Ising network of six spins with a staggered mode

With Pauli matrices X, Y, Z, and no cut-off on the quanta, whose energy is the unit,
H = h + a†a + gV(a + a†), g = 0.3,
h = 0.5(X₁ + X₂ + X₃ + X₄ + X₅ + X₆) − 0.25(Z₁Z₂ + Z₁Z₄ + Z₂Z₃ + Z₂Z₅ + Z₂Z₆ + Z₃Z₄ + Z₃Z₆ + Z₄Z₅ + Z₄Z₆ + Z₅Z₆),
V = Z₁ − Z₂ + Z₃ − Z₄ + Z₅ + Z₆.
Enclose the lowest energy E.

Bounds are rounded outwards (lower ones down, upper ones up). Gaps come from the printed numbers.

h has the lowest level −3.5372. With |A|² = A†A, dropping |a + gV|² leaves h − 0.09V² ≥ −4.023, where
V² = 6 − 2(Z₁Z₂ − Z₁Z₃ + Z₁Z₄ − Z₁Z₅ − Z₁Z₆ + Z₂Z₃ − Z₂Z₄ + Z₂Z₅ + Z₂Z₆ + Z₃Z₄ − Z₃Z₅ − Z₃Z₆ + Z₄Z₅ + Z₄Z₆ − Z₅Z₆).
The bound ignores the commutators
C = [h, V] = −i(Y₁ − Y₂ + Y₃ − Y₄ + Y₅ + Y₆),
D = [V, C] = −2(X₁ + X₂ + X₃ + X₄ + X₅ + X₆),
C†C = 6 − 2(Y₁Y₂ − Y₁Y₃ + Y₁Y₄ − Y₁Y₅ − Y₁Y₆ + Y₂Y₃ − Y₂Y₄ + Y₂Y₅ + Y₂Y₆ + Y₃Y₄ − Y₃Y₅ − Y₃Y₆ + Y₄Y₅ + Y₄Y₆ − Y₅Y₆).

Eigenstates have ⟨[H, Va]⟩ = ⟨(C − V)a − gV²⟩ = 0. Adding cg times this and its adjoint turns the square into |a + g(1 − c)V − gcC|², and leaves h − g²[(1 + c²)V² − c(1 − c)D + c²C†C]. Its lowest level, a lower bound on E for any c, is at least −3.961 at c = 0.1, −3.944 at 0.15, −3.938 at 0.2, −3.942 at 0.25 and −3.956 at 0.3 (near the best of eleven values tried, 20 ms in all). For c = 0.2 the operator is
h − 0.0936V² + 0.0144D − 0.0036C†C = −0.5832 + 0.4712(X₁ + X₂ + X₃ + X₄ + X₅ + X₆) + 0.0072(Y₁Y₂ − Y₁Y₃ + Y₁Y₄ − Y₁Y₅ − Y₁Y₆ + Y₂Y₃ − Y₂Y₄ + Y₂Y₅ + Y₂Y₆ + Y₃Y₄ − Y₃Y₅ − Y₃Y₆ + Y₄Y₅ + Y₄Y₆ − Y₅Y₆) − 0.0628(Z₁Z₂ + Z₁Z₄ + Z₂Z₃ + Z₂Z₅ + Z₂Z₆ + Z₃Z₄ + Z₄Z₅ + Z₄Z₆) − 0.1872(Z₁Z₃ + Z₁Z₅ + Z₁Z₆ + Z₂Z₄ + Z₃Z₅) − 0.4372(Z₃Z₆ + Z₅Z₆).

The adiabatic bound works with the coordinate q = (a + a†)/2 instead. The zero-point energy of an oscillator of frequency κ gives a†a ≥ (1 − κ²)q² − (1 − κ)/2, and what is left can be minimized at each q. The lowest level of h + 0.6qV is concave in q, so it lies above its chords, and its slope is at most 3.6 in size. At q = 0, ±0.4, …, ±2.4 it is at least −3.538, −3.853, −4.348, −4.972, −5.778, −6.792, −7.966. With κ = 0.35 the worst piece is −3.358 − 1.2375q + 0.8775q² − 0.325, at q ≈ 0.705, so E ≥ −4.120. A finer and wider grid gives −4.111 at κ = 0.4, and a coherent state at q = 0.6 gives E ≤ −3.725.

Ritz gives −3.740 with 1 quantum, −3.804 with 2, −3.8356 with 4 and −3.839498 with 8. From below, E ≥ x if every 64×64 pivot Fₙ = h + n − x − (n + 1)g²VFₙ₊₁⁻¹V is positive, where a completed square shows Fₙ ≥ n/2 for large n. With that and Ritz at 24 quanta, E is in [−3.8395219, −3.8395218] (90 ms). Relative to the shift from h's level (≈ 0.302) the gaps are 61% (square), 33% (commutator) and 90% (adiabatic).

uncertified means | h | V² | D | C†C
lowest level at c = 0 | −3.32 | 7.83 | 9.22 | 4.65
at c = 0.2 | −3.30 | 7.95 | 8.84 | 4.67
Ritz state, with ⟨a†a⟩ ≈ 0.39 | −3.30 | 6.86 | 7.98 | 6.86

As g varies, with the lower bounds on the left:
g | square | commutator (c) | adiabatic (κ) | E | coherent state
0.075 | −3.561 | −3.556 (0.2) | −3.595 (0.9) | [−3.551, −3.550] | −3.537
0.15 | −3.634 | −3.613 (0.2) | −3.716 (0.75) | [−3.595, −3.594] | −3.537
0.225 | −3.772 | −3.724 (0.2) | −3.882 (0.6) | [−3.679, −3.678] | −3.588
0.3 | −4.023 | −3.938 (0.2) | −4.111 (0.4) | [−3.840, −3.839] | −3.725
0.45 | −6.329 | −6.306 (0.05) | −6.688 (0.05) | [−6.220, −6.219] | −6.195
0.6 | −11.707 | −11.699 (0.02) | −12.159 (0) | [−11.664, −11.663] | −11.653